A donor in a flat parabolic wire

The confinement has ω_x = 1. In effective atomic units and without spin, H = ½p² + ½x² − 1/r. Enclose E, the lowest level with odd parity under x → −x and odd parity under y → −y, in the 2D continuum.

Bounds, including intermediate ones, are rounded outwards (lower ones down, upper ones up), and each ε up to which W ≥ 0 is proved is rounded down. Gaps and percentages come from the printed numbers.

Expanded, H = H₀ − 1/r with H₀ = ½p² + ½x². Its normal modes have Ω = 1 along x, with one quantum of 1 for the odd parity, and motion along y is free. So its spectrum in the sector starts at E₀ = 1.5.

Dropping the harmonic terms leaves the Coulomb level n = 5/2, so E ≥ −2/25. Giving 0.145p² to the attraction puts its level n = 5/2 at −0.08/0.29. Then H₀ − 0.145p² starts at 1.5·√0.71 ≥ 1.2639. Together, E ≥ 0.9880. From above, the trial function r² e^(−λr) with n, abs(m) = 5/2, 2 has ⟨H⟩ = 0.5λ² − 0.4λ + 2.625/λ², and λ = 1.6 gives E ≤ 1.6654.

To prove E ≥ ε, show that H − ε has no negative eigenvalue. For a share t of the kinetic energy, write H − ε = [t(p² + λ²)/2 − 1/r] + W. The bracket is diagonal in the Sturmians, which are Coulomb functions with the common exponent λ and ⟨1/r⟩ = 1. Its entries are tλn − 1, with n = radial nodes + |m| + ½, so only the first few are negative. If W ≥ 0, then W ≥ WP(PWP)⁻¹PW for any projector P (Aronszajn), and with P on a few Sturmians that leaves a finite matrix. For one function φ, with w = ⟨s, Wφ⟩ on each Sturmian s, the determinant changes sign, so that one negative eigenvalue is lifted, if ⟨φ, Wφ⟩ + Σw²/(tλn − 1) < 0. Sturmians left out of a table have w = 0.

Take t = 0.18, λ = 1.8 and ε = 1.06. Then H₀ − 0.09p² starts at 1.5·√0.82 ≥ 1.3583. That is at least ε + tλ²/2 = 1.3516, so W ≥ 0. For the single Sturmian φ with n, abs(m) = 5/2, 2,
  Wφ = [3.69/r − 2.68 + ½x²]φ.
The table has each operator's element between s and φ at λ = 1. By scaling, w is their sum with the weights −2.68/1.8 ≈ −1.4889 and 0.5/1.8³ ≈ 0.085734, plus 3.69 for s = φ.
s (n, abs(m)) | overlap | x² | w | tλn − 1 | w²/(tλn − 1)
5/2, 2 | 5/2 | 105/8 | 1.093 | −0.19 | −6.288
7/2, 2 | −√5/2 | −63√5/8 | 0.1549 | 0.134 | 0.1791
9/2, 2 | 0 | 21√15/8 | 0.8716 | 0.458 | 1.659
9/2, 4 | 0 | 9√105/8 | 0.9883 | 0.458 | 2.133
11/2, 2 | 0 | −3√35/8 | −0.1902 | 0.782 | 0.04626
11/2, 4 | 0 | −3√105/8 | −0.3294 | 0.782 | 0.1388
The last column and ⟨φ, Wφ⟩ = 1.093 add up to −1.0 < 0. That lifts the bracket's only negative entry, so E ≥ 1.06.

Now P takes all Sturmians with n ≤ N. The upper bound is Rayleigh–Ritz's in the same shells, with its own λ, and both are checked in interval arithmetic.
N | functions | λ | t | lower | upper | gap/binding | seconds, given λ
5/2 | 1 | 1.8 | 0.18 | 1.06 | 1.67 | 2.3 | 0.02
7/2 | 2 | 2.4 | 0.12 | 1.06 | 1.57 | 1.9 | 0.02
9/2 | 4 | 2 | 0.13 | 1.139 | 1.36 | 0.83 | 0.02
13/2 | 9 | 2 | 0.117 | 1.175 | 1.280 | 0.39 | 0.03
17/2 | 16 | 2.5 | 0.076 | 1.201 | 1.254 | 0.20 | 0.02
23/2 | 30 | 2 | 0.1 | 1.218 | 1.2414 | 0.088 | 0.02
31/2 | 56 | 2.5 | 0.069 | 1.2302 | 1.2352 | 0.019 | 0.03
43/2 | 110 | 2.5 | 0.068 | 1.23321 | 1.23381 | 0.0023 | 0.05
59/2 | 210 | 3 | 0.05 | 1.233649 | 1.2336820 | 1.2e-4 | 0.1
83/2 | 420 | 3 | 0.05 | 1.23367652 | 1.233677038 | 1.9e-6 | 0.5
105/2 | 676 | 4 | 0.03 | 1.233676983 | 1.233676995 | 4.5e-8 | 0.9
The binding energy obeys 0.266323005 ≤ E₀ − E ≤ 0.266323017, and relative gaps use its lower end. The earlier lower bounds fall short of the best upper one by 493% (free atom), 92% (shared kinetic energy) and 65% (one-function projection). For a host like GaAs (mass 0.067, permittivity 12.5) the energy unit is 11.7 meV, so this level lies about 3.12 meV below E₀.

Keeping only the lowest angular momenta, at N = 59/2 and the same λ, with t searched afresh:
max abs(m) | its weight in ψ at N = 105/2 (uncertified) | lower | upper
2 | 0.6265 | 1.05 | 1.54
4 | 0.2493 | 1.147 | 1.34
6 | 0.0832 | 1.181 | 1.275
8 | 0.0272 | 1.205 | 1.251
10 | 0.0090 | 1.219 | 1.2413

At N = 59/2 and λ = 3, a small t leaves more Sturmians with tλn < 1, and a large t makes W ≥ 0 fail sooner:
t | 1/(tλ) | W ≥ 0 is proved up to ε = | lower
0.005 | 66.7 | 1.4737 | none found
0.01 | 33.3 | 1.4474 | none found
0.03 | 11.1 | 1.3423 | 1.23357
0.05 | 6.67 | 1.2370 | 1.233649
0.1 | 3.33 | 0.9730 | 0.972

The best Ritz function's moments (uncertified), with the first trial's in brackets, are ⟨1/r⟩ ≈ 0.418 (0.640), ⟨x²⟩ ≈ 1.44 (2.05) and ⟨y²⟩ ≈ 8.50 (2.05).

Other levels, bounded the same way:
sector | level | lower | upper | level − E ≥ | ≤
even in x, even in y | 1 | −1.91609 | −1.91606 | −3.14977 | −3.14973
odd in x, even in y | 1 | 0.77046 | 0.77047 | −0.46322 | −0.46320
even in x, odd in y | 1 | 0.14656 | 0.14659 | −1.08712 | −1.08708

The sector's lowest level of H + gx² is concave in g, and its slope is the mean ⟨x²⟩. So the chords between lower bounds at ±g and E ≤ 1.233676995 enclose that mean.
g | lower at g | lower at −g | mean ≥ | ≤
0.1 | 1.371608480 | 1.081697425 | 1.37 | 1.52
0.01 | 1.248034933 | 1.219180232 | 1.435 | 1.450
0.002 | 1.236559548 | 1.230788868 | 1.4412 | 1.4441